The ground-state spin of Mn₆ as a face-sharing double cubane

All 6 sites are Mn³⁺ (s = 2). H = Σ J Sᵢ·Sⱼ over 11 bonds (model values, cm⁻¹):
J = 12 on 1–2, 1–3, 1–4, 1–5, 1–6, 2–3, 2–4, 2–5, 2–6, 3–4, 5–6
Without diagonalizing, which total spin from 0 to 12 has the least energy E(S)? M is the total Sᶻ.

Bounds are rounded outwards (lower ones down, upper ones up). Differences and the percentage come from the printed bounds.

Lieb–Mattis fails on the loop 1–2–3–1, with its 3 antiferromagnetic bonds. A best collinear state turns 3, 4, 5, 6 down and frustrates 1–2, 3–4, 5–6, for an energy −528 + 2×144 = −240 and |M| = 4.

S(A) sums the spins on the sites A, and a ⊗ b → c gives the sizes of two spins and of their sum. In a coupled state Sᵢ acts as gᵢS(A) (projection theorem), with g = 1 at first. Joining A to B adds the energy K times the product S(A)·S(B), where K = Σ J gᵢgⱼ over the bonds between them:
  Align S(1,2) to 4: g = 1/2, inner bonds 12×4 = 48.
  Align S(3,4,5,6) to 8: g = 1/4, inner bonds 2×12×4 = 96.
  S(1,2) with S(3,4,5,6), 4 ⊗ 8 → 4: product (20 − 20 − 72)/2 = −36, K = 8×12×(1/4)×(1/2) = 12, energy −432.
So min E ≤ 48 + 96 − 432 = −288, with S = 4. DMRG finds nothing lower, which leaves E(4) ≤ −288. Any sector with a lower bound above that is out.

Split H − 55.5M into solvable pieces, whose minima add up to a lower bound. M′ is a piece's own M:
  3 S₃·S₄ − 12M′ is least at 2 ⊗ 2 → 3: 3×0 − 12×3 = −36; likewise S₅·S₆
  0.75 S(1,3,4)² − 4.5M′ is least at spin 2: 0.75×6 − 4.5×2 = −4.5; likewise S(1,5,6)², S(2,3,4)² and S(2,5,6)²
  3 S(1,2,3,4)² − 12M′ is least at spin 1: 3×2 − 12×1 = −6; likewise S(1,2,5,6)²
  4.5 S(1,2)·S(3,4,5,6) − 22.5M′ is least at 4 ⊗ 8 → 4: 4.5×(−36) − 22.5×4 = −252
Bonds in several pieces get their full J: 2×6 = 12 on 1–2; 6 + 4.5 + 1.5 = 12 on 1–3; 6 + 3 + 2×1.5 = 12 on 3–4 (and bonds equivalent by symmetry). The pieces' fields total 22.5 + 2×12 + 2×4.5 = 55.5 on every site. Subtract the squares' s(s+1) terms, 198. The sum is −2×36 − 4×4.5 − 2×6 − 252 − 198 = −552, so at M = S, E(S) ≥ −552 + 55.5S. That reaches −288 at S ≈ 4.76, and excludes S ≥ 5.

A moment bound minimizes ⟨H⟩ requiring only ⟨O†O⟩ ≥ 0 for spin polynomials O of a given degree (at degree 3, scalars and vectors on connected sites), and that S² acts as S(S+1) in the moments used. Optimality adds two facts about a sector's lowest state: ⟨[H, Sᵢ·Sⱼ×Sₖ]⟩ = 0, and ⟨[O, [H, O]]⟩ ≥ 0 for O = Σ c Sᵢ·Sⱼ. Certified bounds on E(S) (costs are for S = 2), with a dash where one wasn't run:
S | multiplets | degree 1 (4 moments, <0.1 s) ≥ | degree 2 (24, <0.1 s) ≥ | + optimality (24, <0.1 s) ≥ | + degree 3 (86, 0.3 s) ≥ | trial ≤
0 | 65 | −288.01 | −264.36 | – | – | –
1 | 180 | −323.57 | −279.71 | −279.71 | −279.01 | −275.99
2 | 260 | −342.01 | −288.76 | −288.76 | −288.01 | −287.99
3 | 295 | −353.83 | −291.59 | −291.59 | −291.01 | −287.99
4 | 285 | −359.46 | −288.01 | −288.01 | −288.01 | −288.00
The spins not listed are already excluded.

Degree 1 removes none; degree 2 removes S = 0 and 1; optimality removes none; degree 3 removes none. E(4) is enclosed to 0.01 cm⁻¹ (0.0035% of 288). The bounds don't decide among S = 2, 3 and 4. The trial energy for S = 2 is within 0.01 cm⁻¹ of that for 4, and E(2) is enclosed to 0.02.